The electric field gradient at As in HSAs from density matrices under an energy cap

HSAs lies in the yz plane, with z pointing from S to As and H on the +y side. It has S–H = 1.38 Å, S–As = 2.13 Å and ∠HSAs = 106°. Ĥ is the Coulomb Hamiltonian of 10 electrons (40 more are frozen) in 8 orbitals: 16a′² 17a′² 18a′² 6a″² 19a′² of Hartree–Fock (RHF) in cc-pVDZ, and the 3 virtual combinations closest to the STO-3G space. Its rounded integrals define a finite-basis problem, not the continuum one. Energies are in mEh, with totals counted from E(RHF) = −2632.247 Eh. The Fock levels are 16a′ −722 (64% on As), 17a′ −545 (57% on S), 18a′ −433 (55% on S), 6a″ −414 (87% on S), 19a′ −290 (93% on As), 7a″ 54 (87% on As), 20a′ 268 (60% on As) and 21a′ 376. Percentages are uncertified weights of orbitals on atoms and, below, of vectors in excitations i → a of the RHF determinant (only the largest are listed).

ψ is the lowest of 616 ¹A′ states (in Cs), and A is the electric field gradient at As, Σq(3x² − r²)/r⁵ over all other charges q, about that nucleus (in a.u.). Operators are projected on these states. Enclose ⟨A⟩ in ψ by semidefinite programs over the 616 elements of the one- and two-electron density matrices, given the electron number N, the spin S and an upper bound U on the energy. Bounds are rounded outwards. Widths are taken from the printed bounds; other table entries, intermediate steps and diagnostics use unrounded values.

The one-electron matrix of A has the rounded eigenvalues −8.25, 0.002 (×2), 0.01, 0.02, 0.04, 2.65, 4.4, and the nuclei and frozen electrons add 0.44. Filling the unrounded ones from either end with 5 pairs gives A₋ = −16.1 ≤ A ≤ A₊ = 14.7. Shell by shell, RHF gives 0.437 (nuclei and frozen electrons) + 2×0.017 (16a′) + 2×0.236 (17a′) + 2×1.104 (18a′) − 2×0.520 (6a″) + 2×2.453 (19a′) ≈ 7.02. Every state has ⟨O†O⟩ ≥ 0 for O ~ aa (D), a†a† (Q) and a†a (G), and ⟨O†O + OO†⟩ ≥ 0 for aaa (T1). For O ~ a†a that keep its spin and spatial symmetry, the eigenstate ψ also obeys 16 Brillouin equations ⟨[Ĥ, O]⟩ = 0 (B) and, being the lowest, stability, ⟨[O†, [Ĥ, O]]⟩ ≥ 0 (St). So ⟨A⟩ lies between the extremes of A over all density matrices that pass these tests and have ⟨Ĥ⟩ ≤ U; no gap is needed. With U = −49.78, from full CI, verified dual solutions give these intervals, whose widths are in units of 0.989, the distance from RHF's 7.016 to the uncertified true 6.027:
conditions | largest block | seconds | energy ≥ | ⟨A⟩ | width
D and occupations ≤ 2 | 24 | 0.92 | −3668 | [−16.1, 14.7] | 31
DQ | 24 | 1.5 | −420 | [−12.9, 9.9] | 23
DQG | 40 | 3.0 | −58.0 | [3.4, 7.5] | 4.1
DQG + B | 40 | 3.0 | −58.0 | [3.7, 6.8] | 3.1
DQG + T1 | 94 | 11 | −54.2 | [4.3, 7.2] | 2.9
DQG + T1 + B | 94 | 11 | −54.2 | [4.6, 6.7] | 2.1

B removes 24% of the DQG width. It cannot raise the energy bound, since the relaxed set is closed under orbital rotations. T1 takes the distance from that bound to U from 8.22 to 4.42, for which a square-root law predicts a width of 4.1×√(4.42/8.22) ≈ 3.0; it is 2.9. Keeping occupations between 0 and 2, DQG + B gives [3.4, 6.9] without D, [−3.2, 7.3] without Q and [−12.4, 8.7] without G.

On states of this N and S, with the squares O†O sorted by O's spin, the DQG certificates read, with rounded multipliers, A − 3.4 ⪰ 0.188(U − Ĥ) + squares, whose mean in ψ includes 45% from singlet G, 20% from singlet Q and 17% from triplet G; and 7.5 − A ⪰ 0.0890(U − Ĥ) + squares, whose mean in ψ includes 36% from singlet G, 27% from triplet Q and 17% from triplet G. DQG's extreme one-electron density matrices (uncertified) differ most in:
element | of A | at the minimum | in ψ | at the maximum
6a″–7a″ | 2.01 | −0.216 | −0.101 | 0.084
7a″ | −7.73 | 0.254 | 0.061 | 0.040
18a′–20a′ | 1.81 | −0.094 | −0.023 | 0.090
19a′ | 2.45 | 1.832 | 1.981 | 1.986
The minimum has |⟨[Ĥ, O]⟩| = 52 for the rotation of 6a″ into 7a″, and a violated doublet T1 condition, led by a(17a′) a(6a″) a(21a′). The maximum has |⟨[Ĥ, O]⟩| = 82 for the rotation of 18a′ into 20a′, and a violated doublet T1 condition, led by a(17a′) a(18a′) a(21a′).

Looser caps give these intervals, beside the extremes over genuine states under the same cap:
cap U | all ¹A′ states (uncertified) | DQG | DQG + B | DQG + B + St
none | – | [−16.1, 14.7] | [−15.4, 14.7] | [−14.2, 14.2]
0 (RHF) | [−2.1, 9.3] | [−4.6, 9.5] | [−4.2, 7.9] | [−4.2, 7.8]
−46.8 (CISD) | [4.8, 7.0] | [2.8, 7.7] | [3.2, 6.9] | [3.2, 6.9]
−49.78 (full CI) | [5.97, 6.08] | [3.4, 7.5] | [3.7, 6.8] | [3.7, 6.8]

The RHF value, 7.02, is first excluded by DQG + B, and DQG + T1 + B proves that correlation in this space lowers ⟨A⟩ by 0.3 to 2.5 a.u. ⟨A⟩ is positive, as DQG is the first to prove.